Ground-space overlaps and the gap of a qubit chain with a matrix-product ground state

On an infinite chain with the states |0⟩, |1⟩, Ω has amplitudes ⋯A(s₁)A(s₂)⋯, where
A(0) = [[2,0,0], [0,−1,0], [0,0,0]]
A(1) = [[0,1,0], [0,0,1], [−1,0,0]]
In H = Σhᵢ, each h projects 4 adjacent sites on the kernel of their density matrix in Ω. Bound the bulk gap Δ.

All bounds are rounded outwards (lower ones down, upper ones up). Percentages come from the printed bounds.

The entries of A(s₁)A(s₂)A(s₃)A(s₄) give the 4-site states that occur in Ω:
(1,1): 16|0000⟩ − 2|0111⟩ + |1011⟩ − 2|1110⟩
(1,2): 8|0001⟩ − 4|0010⟩ + 2|0100⟩ − |1000⟩ − |1111⟩
(1,3): 4|0011⟩ − 2|0101⟩ + |1001⟩
(2,1): −|0011⟩ + 2|0110⟩ − 4|1100⟩
(2,2): |0000⟩ + |0111⟩ − 2|1101⟩ + |1110⟩
(2,3): −|0001⟩ − |1111⟩
(3,1): −8|1000⟩ + |1111⟩
(3,2): −4|1001⟩ + 2|1010⟩ − |1100⟩
(3,3): −2|1011⟩ + |1101⟩
They span 9 of 16 dimensions. Products of length 4 span all 3×3 matrices and 5 sites have exactly 9 zero-energy states. So on any longer stretch those differ only by their end indices, and Ω is the infinite chain's only one.

Lower bounds. Let εₘ be the least nonzero level of m consecutive terms with open ends. Terms more than 3 apart commute, so their products are ≥ 0, and ‖h‖ ≤ 1. Squaring the block and adding its translates, as Knabe did, then gives Δ ≥ (mεₘ − 3²)/(m − 3), which no length below makes positive. A semidefinite program also finds a γ for which H² − γH splits into positive m-term pieces and positive distant products, so Δ ≥ γ.
m | largest matrix | εₘ ≥ | unknowns in the program | γ | seconds
4 | 43 | 0.2128 | 532 | 0.261 | 0.1
5 | 86 | 0.2417 | 2420 | 0.3159 | 4
6 | 171 | 0.2481 | – | not run | 0.04
7 | 342 | 0.2527 | – | not run | 0.2
8 | 683 | 0.2542 | – | not run | 1

The transfer map E(X) = ΣA(s)XA(s)ᵀ is [[4,1,0], [0,1,1], [1,0,0]] on X₁₁,X₂₂,X₃₃ and [[−2,1,0], [0,0,−1], [−1,0,0]] on X₁₂,X₂₃,X₃₁ (likewise transposed). From (x + 1)²(x² + x − 1)²(x³ − 5x² + 4x − 1) = 0 its top eigenvalue is λ = 4.080, with left eigenvector L = diag(1, 0.3247, 0.07960) and right R = diag(1, 0.07960, 0.2451). The next in modulus is −1.62, so the correlation length is 1.08.

Inner products of n-site ground states are entries of Eⁿ, here block by block:
E²: [[16,5,1], [1,1,1], [4,1,0]]; [[4,−2,−1], [1,0,0], [2,−1,0]]
E³: [[65,21,5], [5,2,1], [16,5,1]]; [[−7,4,2], [−2,1,0], [−4,2,1]]
They fix δ = ‖G_XY G_YZ − G_XYZ‖, where G projects on the zero-energy states of adjacent stretches X, Y, Z. Following Fannes, Nachtergaele and Werner, cover the chain by blocks XY of m terms, s = |X| = |Z| sites apart. Each is at least εₘ(1 − G), and those projectors add up to an operator with gap at least 1 − 2δ. Averaging over the s placements gives Δ ≥ (s/m)εₘ(1 − 2δ):
4+3+4 sites: δ ≤ 0.427, Δ ≥ (4/4)·0.2128·0.146 ≥ 0.0310
4+4+4 sites: δ ≤ 0.204, Δ ≥ (4/5)·0.2417·0.592 ≥ 0.114
5+4+5 sites: δ ≤ 0.204, Δ ≥ (5/6)·0.2481·0.592 ≥ 0.122
5+5+5 sites: δ ≤ 0.0868, Δ ≥ (5/7)·0.2527·0.8264 ≥ 0.149
6+5+6 sites: δ ≤ 0.0868, Δ ≥ (6/8)·0.2542·0.8264 ≥ 0.157
Nachtergaele's martingale method instead sorts an excitation by the leftmost site Z at which it leaves the ground space. If YZ has n sites and m terms, X is infinite and δ√n < 1, then Δ ≥ εₘ(1 − δ√n)²/m:
∞+6+1 sites: δ ≤ 0.049, δ√7 ≤ 0.13, Δ ≥ 0.2128·0.87²/4 ≥ 0.0402
∞+7+1 sites: δ ≤ 0.0204, δ√8 ≤ 0.058, Δ ≥ 0.2417·0.942²/5 ≥ 0.0428
∞+8+1 sites: δ ≤ 0.00818, δ√9 ≤ 0.025, Δ ≥ 0.2481·0.975²/6 ≥ 0.0393
∞+9+1 sites: δ ≤ 0.00329, δ√10 ≤ 0.011, Δ ≥ 0.2527·0.989²/7 ≥ 0.0353
∞+10+1 sites: δ ≤ 0.00132, δ√11 ≤ 0.005, Δ ≥ 0.2542·0.995²/8 ≥ 0.0314

One site has density matrix [[0.944,0], [0,0.0560]]. A single mode Σₓe^(ikx)(Oₓ − ⟨O⟩)Ω is orthogonal to Ω, so Δ is at most its energy f/S, where f and S are the Fourier sums over all x of ⟨O₀†HOₓ⟩ and of the connected Cₓ = ⟨O₀†Oₓ⟩. Cₓ and S come from unrounded values. Leaving out each O that repeats a bound:
O | ⟨O⟩ | C₀, C₁, C₂ | f | k | S | Δ ≤
|0⟩⟨0| | 0.944 | 0.0529, 0.0300, 0.0154 | 0.06603 + 0.03588 cos k + 0.01159 cos 2k − 0.009185 cos 3k | 0 | 0.1507 | 0.693
|0⟩⟨1| | 0 | 0.0560, −0.00915, −0.00466 | 0.09151 + 0.02706 cos k − 0.02566 cos 2k + 0.02314 cos 3k | π | 0.02008 | 0.780
|1⟩⟨0| | 0 | 0.944, −0.00915, −0.00466 | 1.7603 + 0.81452 cos k − 0.32849 cos 2k − 0.0066880 cos 3k | π | 0.90810 | 0.688
Optimizing a plane wave of one tensor that replaces the A's on 1, 2, 3, 4, 5, 6 sites (9, 18, 36, 72, 144, 288 parameters, 0.6 s) gives Δ ≤ 0.336, 0.3212, 0.3200, 0.3196, 0.3195, 0.3195 at k = π.

So 0.3159 ≤ Δ ≤ 0.3195, a width of 1.1% of the upper bound. Overlapping blocks reach 49% of the upper bound, and the martingale method 13%.